An interlayer exciton

The carriers' planes are d = 1 apart, so v = 1/√(r² + 1). In excitonic units the relative motion in the continuum plane has H = −½∇² + V, with V = −v. Enclose E, the third level with angular momentum m = 1.

Bounds are rounded outwards (lower ones down, upper ones up), and coefficients so as to lower each tangent and raise the parabola. Gaps and percentages come from the printed numbers.

On radial functions, with measure r dr, H = −½(d²/dr² + (1/r)d/dr) + 0.5/r² + V. Near 0, v ≈ 1 − 0.5r², and far out v ≈ 1/r − 0.5/r³. Since V ≥ −1/r, the Coulomb level with two nodes, n = 7/2, gives E ≥ −1²/(2·3.5²) = −2/49. V is convex in 1/r, so it lies above its tangent at r = 12, −0.00058 − 0.9897/r. Hence E ≥ −0.00058 − 0.9897²/(2·3.5²) ≥ −0.04056. V is concave in r², so it lies below the parabola −0.04051 + 0.000009861r² that touches at r = 37. Its frequency is ω = √0.000019722, so E ≤ −0.04051 + 6ω ≤ −0.01386.

Some values, each from the unrounded v:
r | r·v | V | tangent | parabola
0.6 | 0.514 | −0.857 | −1.65 | −0.0405
2 | 0.894 | −0.447 | −0.495 | −0.0405
5 | 0.981 | −0.196 | −0.199 | −0.0403
10 | 0.995 | −0.0995 | −0.0996 | −0.0395
20 | 0.999 | −0.0499 | −0.0501 | −0.0366
30 | 0.999 | −0.0333 | −0.0336 | −0.0316
50 | 1.00 | −0.0200 | −0.0204 | −0.0159
100 | 1.00 | −0.0100 | −0.0105 | 0.0581

Temple's E ≥ ⟨H⟩ − variance/(ρ − ⟨H⟩) needs a floor ρ under all but three levels of m = 1. The tangent at r = 20, with n = 9/2, gives −0.00013 − 0.9963²/(2·4.5²) ≥ −0.02464. That is used as ρ.

Lehmann's and Ritz's bounds from r (1 + αr)exp(−αr), with a geometric sequence of α chosen afresh in each row. The moments (uncertified) are Ritz's, and the variance is that of the mixture with the highest Temple bound. Gaps are relative to the binding at the best upper bound.
functions | first α | ratio | ⟨r⟩ | ⟨v⟩ | variance | lower | upper | gap/binding | seconds, given the α
3 | 0.15 | 2 | 24.2 | 0.0552 | 2.2e-5 | −0.0377 | −0.0356 | 0.057 | 0.02
4 | 0.2 | 1.5 | 20.8 | 0.0672 | 5.5e-6 | −0.03728 | −0.03681 | 0.013 | 0.02
5 | 0.2 | 1.5 | 20.8 | 0.0674 | 4.0e-6 | −0.03712 | −0.03681 | 0.0084 | 0.02
7 | 0.2 | 1.3 | 19.9 | 0.0698 | 1.6e-6 | −0.03706 | −0.03693 | 0.0035 | 0.03
10 | 0.06 | 1.5 | 19.9 | 0.0697 | 4.7e-8 | −0.0369421 | −0.0369384 | 1.0e-4 | 0.03
14 | 0.2 | 1.2 | 19.9 | 0.0698 | 1.2e-9 | −0.036939568 | −0.036939471 | 2.6e-6 | 0.03
19 | 0.2 | 1.2 | 19.9 | 0.0698 | 6.2e-12 | −0.03693947213 | −0.03693947172 | 1.1e-8 | 0.04

So −0.03693947213 ≤ E ≤ −0.03693947172. Half of the variance comes from r < 19 with three functions, and from r < 52 with 19. Relative to the binding energy, the earlier lower bounds fall short of the best upper one by 10% (Coulomb) and 9.8% (tangent).

Varying d:
d | tangent | parabola | lower | upper
0.35 | −0.0408 | −0.01387 | −0.039791 | −0.039790
0.7 | −0.0407 | −0.01386 | −0.038226 | −0.038225
1 | −0.04056 | −0.01386 | −0.036940 | −0.036939
1.4 | −0.04032 | −0.01385 | −0.035392 | −0.035391
2.8 | −0.03897 | −0.01379 | −0.031213 | −0.031210